Weighted clusters for the spin-1/2 J–Q model on a 2/7-depleted body-centred cubic lattice, J = (1, 1, 0.4, 0.2), Q = 2

Spins 1/2 sit on an infinite body-centred cubic lattice with 2/7 of its sites removed. Its 3D cell has five sites (A1, A2, B1, B2, C), and A2(1,0,0) is A2 shifted by (1,0,0) cells. Each cell's twelve bonds form four symmetry classes:
class 1, J₁ = 1: A1–A2, A1–A2(1,0,0) (making chains)
class 2, J₂ = 1: A1–B1, A1–B1(1,0,0), A2–B2, A2–B2(1,0,0) (making chains)
class 3, J₃ = 0.4: A1–C(0,−1,0), A1–C(1,−1,0), A2–C, A2–C(−1,0,0) (making one-dimensional strands)
class 4, J₄ = 0.2: B1–B2(0,0,1), B1–B2(1,0,1) (making chains)
H = Σ J Sᵢ·Sⱼ − Q Σ R counts each bond once, with Q = 2 and ħ = 1. Each cell has a term R on the rings A1–A2–C–A2(1,0,0) and A1–A2(1,0,0)–A1(1,0,0)–C(1,−1,0). On a ring 1–2–3–4, R = Π₁₂Π₃₄ + Π₁₄Π₂₃, with the singlet projector Πᵢⱼ = 1/4 − Sᵢ·Sⱼ. Bound the ground-state energy per site, e.

Bounds are rounded outwards (lower ones down, upper ones up). Unless stated otherwise, gaps and percentages come from the printed numbers.

Let c₁, c₂, c₃, c₄ be the means of ⟨S·S⟩ over each class and r that of ⟨R⟩ over the rings. Then e = 0.4 c₁ + 0.8 c₂ + 0.32 c₃ + 0.08 c₄ − 0.8 r. One bond has S·S = −3/4, 1/4 at total spin 0, 1, with levels −0.75, 0.25 in classes 1 and 2; −0.3, 0.1 in class 3; −0.15, 0.05 in class 4. R lies between 0 and 3/2. Term by term, e ≥ −(6/5) × 0.75 − (4/5) × 0.3 − (2/5) × 0.15 − (2/5) × 3 = −2.4000.

Any state bounds e from above. These repeat a unit along the given cell vectors, perhaps with commuting or disjoint gates on top, so that interval arithmetic can evaluate them on the infinite lattice.
optimized unit | repeated by | e ≤
ten unentangled spins | (1,0,0) (1,−2,0) (0,0,1) | −0.8 + 10⁻⁶
two 10-site clusters | (2,0,0) (1,0,−1) (1,−2,0) | −0.9915
two 10-site clusters joined by four 4-site gates | (2,0,0) (1,0,−1) (1,−2,0) | −1.0513

For Anderson's cluster bound, spread one cell's total couplings, 2 for c₁, 4 for c₂, 1.6 for c₃, 0.4 for c₄ and −4 for r, over the matching terms in a cluster, to make an operator W. Averaged over its symmetry copies, ⟨W⟩ = 5e in the ground state, so e ≥ λ/5 for its lowest eigenvalue λ. The weights can be tuned, and other terms added with weights that cancel over equivalent places, since neither changes that average. These are five of 37 clusters tried with tuned weights, each the best trade-off of bound and simplicity in its size range, except IV, picked as a weaker contrast:
I, a class-2 bond with six of its eight neighbours: A1, B1, A1(−1,0,0), C(0,−1,0), B1(1,0,0), B2(1,0,1), A2, A2(1,0,0)
II, A1 with its six neighbours and three further sites: A1, B1, B1(1,0,0), B2(1,0,1), A2, A2(1,0,0), C(0,−1,0), C(1,−1,0), A1(1,0,0), A1(−1,0,0)
III, A1 with its six neighbours and six further sites: A1, A2, A2(1,0,0), C, B1, B1(1,0,0), B2(1,0,1), C(0,−1,0), C(1,−1,0), A1(1,0,0), A1(−1,0,0), C(1,0,0), C(−1,0,0)
IV, C with its four neighbours and eight further sites: C, A2, A1(0,1,0), A2(1,0,0), A1(−1,1,0), A1, A2(0,1,0), B1(0,1,0), B2(1,0,0), B1(0,0,−1), B1(1,0,−1), B2(0,1,1), B2(1,1,1)
V, A1 with its six neighbours and seven further sites: A1, A2, A2(1,0,0), C, B1, B1(1,0,0), B2(1,0,1), C(0,−1,0), C(1,−1,0), A2(1,−1,0), A1(1,0,0), A1(−1,0,0), C(1,0,0), C(−1,0,0)

The table has certified lower bounds on e, with the number of free weights in brackets. The gap is from a row's best bound to the best trial state's energy, relative to 0.9513, that state's depth below the infinite-temperature energy −0.1.
cluster | sites | bonds by class | equal weights | tuned weights | added pair terms | added four-site terms | gap | seconds
I | 8 | 3+3+2+2 | −1.5892 | −1.3516 (6) | −1.3460 (10) | −1.3394 (36) | 30% | 0.4
II | 10 | 4+4+4+2 | −1.3548 | −1.1739 (3) | −1.1717 (4) | −1.1712 (10) | 13% | 0.3
III | 13 | 4+4+8+2 | −1.3297 | −1.1595 (6) | −1.1544 (15) | not run | 11% | 2
IV | 13 | 4+4+4+4 | −1.4456 | none free | none free | not run | 41% | 0.2
V | 14 | 4+4+10+2 | −1.3237 | −1.1565 (7) | −1.1505 (16) | not run | 10% | 5
On V, tuned weights close 61% of the gap from −1.3237 and added pair terms 2.2%. The 10 sites of II beat the 13 of IV by 0.2744.

Number the sites of V from 1 to 14. Each row's terms share its weight evenly.
for | terms | equal weight | mean in a ground state of that W | tuned weight
c₁ | 1–2, 1–3 | 1 | −0.428 | 3.3
c₁ | 2–12, 3–11 | 1 | −0.259 | −1.3
c₂ | 1–5, 1–6 | 2 | −0.171 | 4
c₂ | 5–12, 6–11 | 2 | −0.384 | 0
c₃ | 1–8, 1–9 | 0.32 | −0.208 | 4
c₃ | 2–4, 3–4 | 0.32 | −0.459 | −1.3
c₃ | 2–14, 3–13 | 0.32 | −0.068 | 0.6
c₃ | 8–10, 9–10 | 0.32 | −0.327 | 0.2
c₃ | 8–12, 9–11 | 0.32 | −0.517 | −1.9
c₄ | 5–7, 6–7 | 0.4 | −0.415 | 0.4
r | 1–2–4–3 | −4/3 | 1.248 | −1.2
r | 1–3–11–9, 12–2–1–8 | −8/3 | 0.932 | −2.8
Equal weights let r be 0.932 on 1–3–11–9 but 1.248 on the equivalent 1–2–4–3. Tuning gives these two terms the weights −1.4 and −1.2, and both means become 0.845 in a mixture of the tuned W's lowest states. For total Sᶻ = 0, 1, 2, 3, 4, W's lowest levels are −5.7829, −5.7829, −5.7011, −5.5598, −5.3155, and no other sector goes below the least of them. With these rounded weights, interval Cholesky factorization proves W ≥ −5.7829, so e ≥ −1.1566. The table's −1.1565 comes from a separate certificate, with the weights tuned to seven decimals.

That optimum still tells apart operators that the lattice makes equivalent. Added terms equalize the sets (a), (b) and (c) in turn, each the best of up to four tried, using five of the nine further free weights.
set | added terms | mean just before its turn | weight
(a) | S·S on 1–4 | 0.206 | −1.4
(a) | S·S on 2–8, 3–9 | 0.234 | 1.2
(a) | S·S on 11–13, 12–14 | 0.237 | 0.2
(b) | S·S on 1–13, 1–14 | 0.193 | −0.7
(b) | S·S on 2–9, 3–8 | 0.211 | 0.7
(b) | S·S on 4–11, 4–12 | 0.211 | 0
(c) | S·S on 1–11, 1–12 | 0.191 | −0.9
(c) | S·S on 2–3 | 0.213 | 0.9
The twelve earlier weights are now 3.9, −1.9, 4, 0, 4.9, −1.9, 0.2, 0.2, −1.8, 0.4, −1.2, −2.8. With this rounding, W ≥ −5.7564, so e ≥ −1.1513, a gain of 0.0053. With unrounded weights, the three steps bring 41%, 20% and 39% of the gain. The table's −1.1505 comes from a separate certificate, with all 16 free weights tuned to seven decimals.

The best lower bound is the table's entry for V with added pair terms, whose certificate isn't printed. So −1.1505 ≤ e ≤ −1.0513, which is 0.2513 to 0.3505 below the unentangled state's −0.8. Diagonalizing 20 sites with periods (2,0,0) (1,−2,0) (0,0,1) gives an uncertified −1.1276.
uncertified mean | optimum of cluster V | best trial state | difference × coefficient in e
c₁ | −0.3534 | −0.3565 | −0.0012
c₂ | −0.2442 | −0.2522 | −0.0064
c₃ | −0.3316 | −0.2842 | 0.0152
c₄ | −0.4089 | −0.2372 | 0.0137
r | 0.8437 | 0.7463 | 0.0779
The last column adds up to 0.0992, which is cluster V's gap.

Retuning cluster III, without added terms, at other values of Q gives these bounds, beside some of its uncertified means:
Q | e ≥ | r
0.5 | −0.6814 | 0.71
1 | −0.8310 | 0.78
1.5 | −0.9920 | 0.82
2.5 | −1.3310 | 0.86
3 | −1.5051 | 0.88
4 | −1.8581 | 0.89
Used as a trial state at another Q, the original ground state has energy e + (−0.4 r)(Q − 2), which can't be below that row's bound. Since e ≤ −1.0513, Q = 4 gives r ≤ (−1.8581 + 1.0513)/(−0.8) ≤ 1.009 and Q = 0.5 gives r ≥ (−0.6814 + 1.0513)/0.6 ≥ 0.616.